Lower bounds from smaller clusters, for charges (−1, −1, −1, +3, −1) of masses (1.5, 1.5, 1.5, 1, 1)

Five point charges move in continuous three-dimensional space, with H = Σ pᵢ²/2mᵢ + Σᵢ<ⱼ qᵢqⱼ/rᵢⱼ and ħ = 1. Particles 1 to 5 have charges −1, −1, −1, +3, −1 and masses 1.5, 1.5, 1.5, 1, 1. E is the bottom of the spectrum, at zero total momentum. No exclusion principle is imposed, as if identical particles were bosons or all had different internal states. Labels such as 14 name groups of particles. Bound E by splitting H.

Bounds are rounded outwards (lower ones down, upper ones up), with each ν in the sums over pairs rounded down. Gaps, and percentages of them, come from the printed numbers.

If H is split into pieces, E is at least the sum of their ground energies. An attraction −g/r with kinetic energy νk²/2, where the momentum k is conjugate to the separation, has the ground energy −g²/(2ν). An isolated pair has ν = 1/mᵢ + 1/mⱼ:
attracting pairs | g | ν | energy alone
14, 24, 34 | 3 | 5/3 | −2.7
45 | 3 | 2 | −2.25

Drop the repulsions (12, 13, 15, 23, 25, 35) and divide each particle's kinetic energy equally among its attractions. Rounded down, the pairs get ν₁₄ = ν₂₄ = ν₃₄ = 11/12; ν₄₅ = 1.25, so E ≥ −½[3 × 9/(11/12) + 9/1.25] ≥ −18.328. Better, particle 4 gives 0.33 to 14, 0.33 to 24 and 0.34 to 34. Then ν₁₄ = ν₂₄ = 0.9966; ν₃₄ = 1.006; ν₄₅ = 1, and E ≥ −½[2 × 9/0.9966 + 9/1.006 + 9/1] ≥ −18.004.

At zero total momentum p₁ can be eliminated, and any combination Σcₙpₙ with cⱼ − cᵢ = 1 (and c₁ = 0) is conjugate to the separation of i and j. A semidefinite program picks
k₁₄ = 0.702p₂ + 0.702p₃ + p₄ + 0.696p₅, ν₁₄ = 1.352
k₂₄ = −0.702p₂ + 0.298p₄ − 0.006p₅, ν₂₄ = 1.352
k₃₄ = −0.702p₃ + 0.298p₄ − 0.006p₅, ν₃₄ = 1.352
k₄₅ = −0.211p₄ + 0.789p₅, ν₄₅ = 1.623
To three decimals, Σνk² is 1.333p₂² + 1.333p₃² + 1.664p₄² + 1.665p₅² + 1.333p₂·p₃ + 1.333p₂·p₄ + 1.333p₂·p₅ + 1.333p₃·p₄ + 1.333p₃·p₅ + 1.332p₄·p₅, and twice the kinetic energy is 1.333p₂² + 1.333p₃² + 1.667p₄² + 1.667p₅² + 1.333p₂·p₃ + 1.333p₂·p₄ + 1.333p₂·p₅ + 1.333p₃·p₄ + 1.333p₃·p₅ + 1.333p₄·p₅. Unrounded, the latter minus the former is positive semidefinite. So E ≥ −½[3 × 9/1.352 + 9/1.623] ≥ −12.758.

A triple can also keep part of a repulsion. Each takes a positive part of the kinetic form, which fixes its three ν (rounded here, with their shares of the isolated values; the rest of each is spent in triples that lack that pair). Its energy is at least inf (hφ)/φ for its Hamiltonian h and any φ > 0 (Barta). Here log φ is a polynomial of 255 terms in compactified distances, and Bernstein expansions verify the infimum. With optimized shares:
124 (and likewise 134, 234): potential −1.08/r₁₄ − 1.08/r₂₄ + 1/r₁₂, with ν₁₄ = 0.5591 (34%), ν₂₄ = 0.5591 (34%), ν₁₂ = 0.2063 (15%). Its pair 14 alone would have −1.043, and the triple is above −1.1871.
145 (and likewise 245, 345): potential −0.84/r₁₄ − 1/r₄₅ + 1/r₁₅, with ν₁₄ = 0.4506 (27%), ν₄₅ = 0.6197 (31%), ν₁₅ = 0.2323 (14%). Its pair 45 alone would have −0.8068, and the triple is above −0.8161.
So E ≥ −3 × 1.1871 − 3 × 0.8161 ≥ −6.010.

From above, 300 correlated Gaussians give E ≤ −5.544, in ball arithmetic. Relative to that energy:
pieces | E ≥ | gap | seconds
pairs, equal shares | −18.328 | 231% | –
pairs, tuned shares | −18.004 | 225% | –
pairs, mixed momenta | −12.758 | 130% | 0.03
triples | −6.010 | 8.4% | 41
Thus −6.010 ≤ E ≤ −5.544, from the row for triples. Triples close 94% of the gap that pairs leave.

The rest is uncertified. The triples' own trial energies add up to −5.974, so up to about 7.7% of their gap comes from bounding them, and the rest from the splitting. With the repulsions dropped, the best triples would give about −12.6. In the Gaussian state the repulsion is 2.84 (12, 13, 23) and 1.40 (15, 25, 35), or 59% of the pairs' gap of 7.214. Each triple's mean in that state exceeds its bound. The last column is the loss, relative to |E|, of the best splitting without that triple and its copies.
triple | mean | excess, over all copies | loss without it
124 (×3) | −1.1045 | 0.2478 | 66%
145 (×3) | −0.7436 | 0.2175 | 48%

The relaxations' optimal ⟨1/r⟩, beside the Gaussian state's:
pairs | coupling | pairs' optimum | triples' optimum | Gaussians
12, 13, 23 | +1 | dropped | 0.77 | 0.945
14, 24, 34 | −3 | 2.22 | 1.5 | 1.50
15, 25, 35 | +1 | dropped | 0.53 | 0.466
45 | −3 | 1.85 | 0.92 | 0.608